A Landau-level droplet of seven spin-polarized fermions at L = 25 with Gaussian repulsion: bounds from smaller clusters

Seven spin-polarized fermions in the plane are restricted to one Landau level, with orbitals of angular momentum 0, 1, 2, … and total angular momentum L = 25, which leaves 5 states. A pair of relative angular momentum m (odd) has the energy V_m = (9/10)^m, as for a Gaussian potential in the lowest level. Bound the least interaction energy E.

Bounds are rounded outwards (lower ones down, upper ones up), the certificate's constant down, and the first term of each S(x) up. Gaps come from the printed numbers.

The energy is Σ V_m n_m, where n_m ≥ 0 is the mean number of pairs with that m, so conditions on the n_m bound it from below. The m of the 21 pairs sum to 7/2 times the part of L that isn't in the centre of mass, so Σ m n_m ≤ 7·25/2 = 87.5, a mean m ≤ 25/6. The optimum, on the convex hull of V_m, is n₃ = 8.75 and n₅ = 12.25, with V₃ = 0.729 and V₅ ≈ 0.5905, so E ≥ 8.75·0.729 + 12.25·0.5905 → 13.61.

The guiding-centre structure factor at wave number √x is a mean square. Averaged over directions, that says S(x) = 3.5 exp(x/2) + Σ n_m L_m(x) ≥ 0, with Laguerre's L_m. With the first term rounded up, that optimum has S(0.8) ≈ 5.23 + 8.75·(−0.525) + 12.25·(−0.571) ≈ −6.4. Imposing it at 19 points up to x = 5 gives 14.01, at n₁ ≈ 6.30, n₃ ≈ 3.56, n₅ ≈ 3.74 and n₇ ≈ 7.40 (rounded afterwards). The rounded certificate is V_m ≥ 0.9418 − 0.061 m + 0.079 L_m(0.7) + 0.0015 L_m(4) for m = 1, 3, …, 25, so E ≥ 21·0.9418 − 0.061·87.5 − 0.079·4.97 − 0.0015·25.87 ≥ 14.00. The unrounded certificate, which isn't printed, proves the stronger 14.01.

Clusters give another bound. Let e_k(M) be the least energy of k particles with angular momentum M. Any k of the seven have the same energy per pair as the whole, and a mean internal M ≤ 25(k − 1)/6, so the lower convex hull of e_k over all M ≤ 25 bounds that energy. Only M near the mean are listed, but the hull also takes in the others, bounded by diagonalization or by the hull for k − 1.
k = 3, mean M ≤ 25/3: for M = 4 to 13, e₃ ≥ 2.5717, 2.3457, 2.2052, 2.1501, 2.0288, 1.8906, 1.8762, 1.7532, 1.6209, 1.6209. The one internal state at M = 6 has (9 V₁ + 30 V₃ + 9 V₅)/16. The hull rests on M = 6 and 9, so E ≥ (21/3)·[(2/9)·2.2052 + (7/9)·1.8906] ≥ 13.72.
k = 4, mean M ≤ 25/2: for M = 8 to 17, e₄ ≥ 4.6411, 4.4647, 4.3019, 4.2489, 4.0653, 3.9292, 3.7809, 3.7142, 3.5895, 3.4681. The hull rests on M = 10 and 14, so E ≥ (21/6)·[(3/8)·4.3019 + (5/8)·3.7809] ≥ 13.91.
k = 5, mean M ≤ 50/3: for M = 12 to 21, e₅ ≥ 7.5211, 7.3136, 7.1287, 6.9347, 6.85, 6.6866, 6.4966, 6.3507, 6.1757, 6.1061. The hull rests on M = 15 and 20, so E ≥ (21/10)·[(2/3)·6.9347 + (1/3)·6.1757] ≥ 14.03.
k = 6, mean M ≤ 125/6: for M = 16 to 25, e₆ ≥ 11.2199, 10.9064, 10.6722, 10.4694, 10.2583, 10.0366, 9.9789, 9.7609, 9.5625, 9.3796. The hull rests on M = 15 and 21, so E ≥ (21/15)·[(1/36)·11.2199 + (35/36)·10.0366] ≥ 14.09.

From above, the best single configuration, in the orbitals 0, 1, 2, 4, 5, 6, 7, has n₁, n₃, …, n₁₅ ≈ 7.34, 4.99, 3.52, 2.32, 1.32, 1.10, 0.42, 0 and, from all its unrounded n_m, E ≤ 14.40. Diagonalization gives 6.97, 4.97, 3.76, 2.55, 1.28, 0.92, 0.49, 0.07 and E ≤ 14.26.
bound | largest matrix | E ≥ | gap/14.26 | time
pairs | 1 | 13.61 | 4.6% | –
pairs and S(x) | 1 | 14.01 | 1.8% | 3 ms
k = 3 | 14 | 13.72 | 3.8% | 9 ms
k = 4 | 47 | 13.91 | 2.5% | 10 ms
k = 5 | 84 | 14.03 | 1.6% | 20 ms
k = 6 | 35 | 14.09 | 1.2% | 10 ms

For L = 22 to 27, the best of these methods, rerun at each L, put E in [14.78, 15.06], [14.55, 14.73], [14.32, 14.48], [14.09, 14.26], [13.89, 14.04], [13.69, 13.80]. So it falls strictly on reaching L = 23, 24, 25, 26 and 27, where the lowest state can't be a centre-of-mass excitation.